Electrons at fillings 1/4, 4/11 and 4/5 of graphene's N = 3 Landau level, with Rytova–Keldysh screening

Spin-polarized electrons on the infinite plane are confined to graphene's N = 3 Landau level, with ν particles per flux quantum. Lengths are in magnetic lengths ℓ, and energies in e²/ℓ. The sheet is polarizable, with screening length 0.6. The pair potential is v(r) = ∫₀^∞ exp(−z) dz/√(r² + 0.36z²), with transform v̂(k) = 2π/(k(1 + 0.6k)). The level's form factor is F = 1 − (5/4)x + (1/4)x² − (1/96)x³, with x = k². We bound ε, the least interaction energy per particle less the uniform mean field, in this projected model.

Bounds are rounded outwards: lower ones and their terms down, and upper ones (the trial states' energies) up. Gaps and percentages come from the printed numbers.

The guiding centres Rⱼ have a structure factor s = ⟨|Σⱼ exp(ik·Rⱼ)|²⟩/N ≥ 0, averaged over angles and without the mean density's peak. Write x = k² and [f] = ∫s f exp(−x/2) dx. A particle has on average aₘ = 2ν − 2(−1)ᵐ + [Lₘ] ≥ 0 partners of relative angular momentum m, with Laguerre's Lₘ(x). The statistics make aₘ = 0 for even m. Pairs of holes can't be negative in number either, so aₘ ≥ 8 − 4/ν for odd m. With U = (1 − (5/4)x + (1/4)x² − (1/96)x³)² v̂/(4π), ε = ε₀ + [U]/2, where ε₀ = −½∫U exp(−x/2) dx = −0.23812, rounded down. Since s ≥ 0, any W ≤ U has [W] ≤ [U]. A certificate is a W whose moment the constraints bound from below. Interval arithmetic proves each inequality for all x > 0.

Those are the pair constraints. For three-fermion operators O, ⟨O†O + OO†⟩ ≥ 0 gives matrix conditions on the same unknowns. T2 is for a pair with odd m and a hole with angular momentum j about it, up to some m + j. Its diagonal is aₘ/4 + [ψ] ≥ 1, where ψ = 2(i!/(i + l)!) xˡ Lᵢ⁽ˡ⁾(x)² exp(−x/2), i = min(m, j) and l = |m − j|. T1 is for three particles, up to some total angular momentum, and starts with 3a₁ + a₃ ≥ 16 − 16/(3ν).

ν = 1/4.
W = 0.0308L₀ + 0.0104L₂ + 0.0096L₃ + 0.0162L₄ + 0.0152L₅ + 0.0083L₆ + 0.0023L₇ = 0.0928 − 0.2563x + 0.4612x²/2 − 0.4729x³/6 + 0.2972x⁴/24 − 0.1133x⁵/120 + 0.0244x⁶/720 − 0.0023x⁷/5040 ≤ U

x | 0.5 | 1 | 2 | 4.6 | 7 | 10.4 | 15
U | 0.09446 | 0.00003 | 0.06508 | 0.02290 | 0.06277 | 0.5832 | 0.4343
W | 0.01319 | −0.00024 | 0.04210 | 0.02275 | 0.03893 | 0.5811 | 0.1008

So [W] = 0.0772 − 0.1856ν + 0.0096a₃ + 0.0152a₅ + 0.0023a₇, and ε ≥ −0.23812 + 0.01540 = −0.22272.

ν = 4/11. Use T2 for m = 1 and j = 1, with ψ = 2(1 − x)² exp(−x/2). The optimum with pair constraints alone violates it, with a₁/4 + [ψ] = 0.813.
W = 0.01368L₀ + 0.00522L₁ + 0.00434L₂ + 0.00848L₄ + 0.01005L₅ + 0.00571L₆ + 0.00122L₇ + 0.02088ψ = 0.0487 − 0.14087x + 0.26699x²/2 − 0.29132x³/6 + 0.18708x⁴/24 − 0.06993x⁵/120 + 0.01425x⁶/720 − 0.00122x⁷/5040 + 0.02088ψ ≤ U

x | 0.5 | 1 | 2 | 5.1 | 7 | 11.6 | 15
U | 0.09446 | 0.00003 | 0.06508 | 0.00608 | 0.06277 | 0.7264 | 0.4343
W | 0.01417 | 3×10⁻⁶ | 0.03518 | 0.00601 | 0.04611 | 0.7262 | 0.2858

So [W] = 0.05232 − 0.0974ν + 0.01005a₅ + 0.00122a₇ + 0.02088(a₁/4 + [ψ] − 1), and ε ≥ −0.23812 + 0.00845 = −0.22967.

ν = 4/5.
W = 0.0328L₀ + 0.0104L₂ + 0.0105L₃ + 0.0173L₄ + 0.0164L₅ + 0.0091L₆ + 0.0028L₇ = 0.0993 − 0.2777x + 0.505x²/2 − 0.5237x³/6 + 0.3338x⁴/24 − 0.1298x⁵/120 + 0.0287x⁶/720 − 0.0028x⁷/5040 ≤ U

x | 0.5 | 1.1 | 2 | 4.3 | 7 | 10.1 | 15
U | 0.09446 | 0.00218 | 0.06508 | 0.03623 | 0.06277 | 0.5354 | 0.4343
W | 0.01350 | 0.00187 | 0.04603 | 0.03600 | 0.03615 | 0.5274 | 0.00489

So [W] = 0.01002 + 0.0105(a₃ − 3) + 0.0164(a₅ − 3) + 0.0028(a₇ − 3), and ε ≥ −0.23812 + 0.00501 = −0.23311.

Upper bounds come from Hartree–Fock states. Uniform occupation gives νε₀, and each density wave adds its direct energy less its exchange.

State | ν = 1/4 | ν = 4/11 | ν = 4/5
uniform occupation | −0.0595 | −0.0865 | −0.1904
stripes | −0.1904 (period 6.6) | −0.2039 (period 6.6) | −0.2240 (period 6.6)
triangular Wigner crystal | −0.1871 | −0.1889 | −0.2266 (of holes)
triangular crystal of 2-particle bubbles | −0.2050 | −0.2033 | −0.2276 (of holes)
triangular crystal of 3-particle bubbles | −0.1896 | −0.2100 | −0.2195 (of holes)
triangular crystal of 4-particle bubbles | −0.1567 | −0.2012 | −0.2080 (of holes)
triangular crystal of 5-particle bubbles | −0.1180 | −0.1845 | –

Optimized lower bounds follow, first from the pair constraints up to a given m, and last with one group of them left out.

Constraints | ν = 1/4 | ν = 4/11 | ν = 4/5 | Time
s ≥ 0 alone | −0.2382 | −0.2382 | −0.2382 | –
m ≤ 1 | −0.2382 | −0.2382 | −0.2382 | 0.2 s
m ≤ 3 | −0.2382 | −0.2382 | −0.2382 | 0.2 s
m ≤ 5 | −0.2337 | −0.2357 | −0.2367 | 0.06 s
m ≤ 7 | −0.2226 | −0.2312 | −0.2331 | 0.1 s
m ≤ 11 | −0.2213 | −0.2308 | −0.2325 | 0.1 s
m ≤ 15 | −0.2212 | −0.2306 | −0.2325 | 0.1 s
m ≤ 19 | −0.2211 | −0.2306 | −0.2325 | 0.1 s
pairs and T1 to 15 | −0.2211 | −0.2295 | −0.2325 | 0.3 s
pairs and T2 to 4 | −0.2211 | −0.2296 | −0.2325 | 0.2 s
pairs and T2 to 10 | −0.2202 | −0.2246 | −0.2324 | 0.8 s
pairs and T1 to 15 and T2 to 16 | −0.2194 | −0.2238 | −0.2323 | 1.8 s
m ≤ 19 without the statistics' zeros | −0.2213 | −0.2311 | −0.2325 | –
m ≤ 19 without aₘ ≥ 0 | −0.2378 | −0.2378 | −0.2325 | –
m ≤ 19 without hole pairs | – | – | −0.2381 | –

With gaps relative to the best trial state's gain over uniform occupation:
At ν = 1/4, −0.2194 ≤ ε ≤ −0.2050 (9.9%); T1 and T2 close 11% of the gap that pairs leave.
At ν = 4/11, −0.2238 ≤ ε ≤ −0.2100 (11%); T1 and T2 close 33% of the gap that pairs leave.
At ν = 4/5, −0.2323 ≤ ε ≤ −0.2276 (13%); T1 and T2 close 4.1% of the gap that pairs leave.

The first amplitudes at the relaxations' optima are uncertified, and 0 means under 0.0005.

m | 1 | 3 | 5 | 7
pseudopotential Vₘ | 0.324 | 0.284 | 0.251 | 0.206
ν = 1/4: aₘ with pair constraints | 0.89 | 0 | 0 | 0
with T1 and T2 | 0.88 | 0 | 0 | 0
in the best trial state | 1.00 | 0.05 | 0.28 | 0.75
ν = 4/11: aₘ with pair constraints | 1.87 | 0 | 0 | 0.91
with T1 and T2 | 1.49 | 0.55 | 0.12 | 1.83
in the best trial state | 1.52 | 0.70 | 0.70 | 1.21
ν = 4/5: aₘ with pair constraints | 3.11 | 3.00 | 3.00 | 3.00
with T1 and T2 | 3.11 | 3.00 | 3.00 | 3.00
in the best trial state | 3.25 | 3.00 | 3.01 | 3.05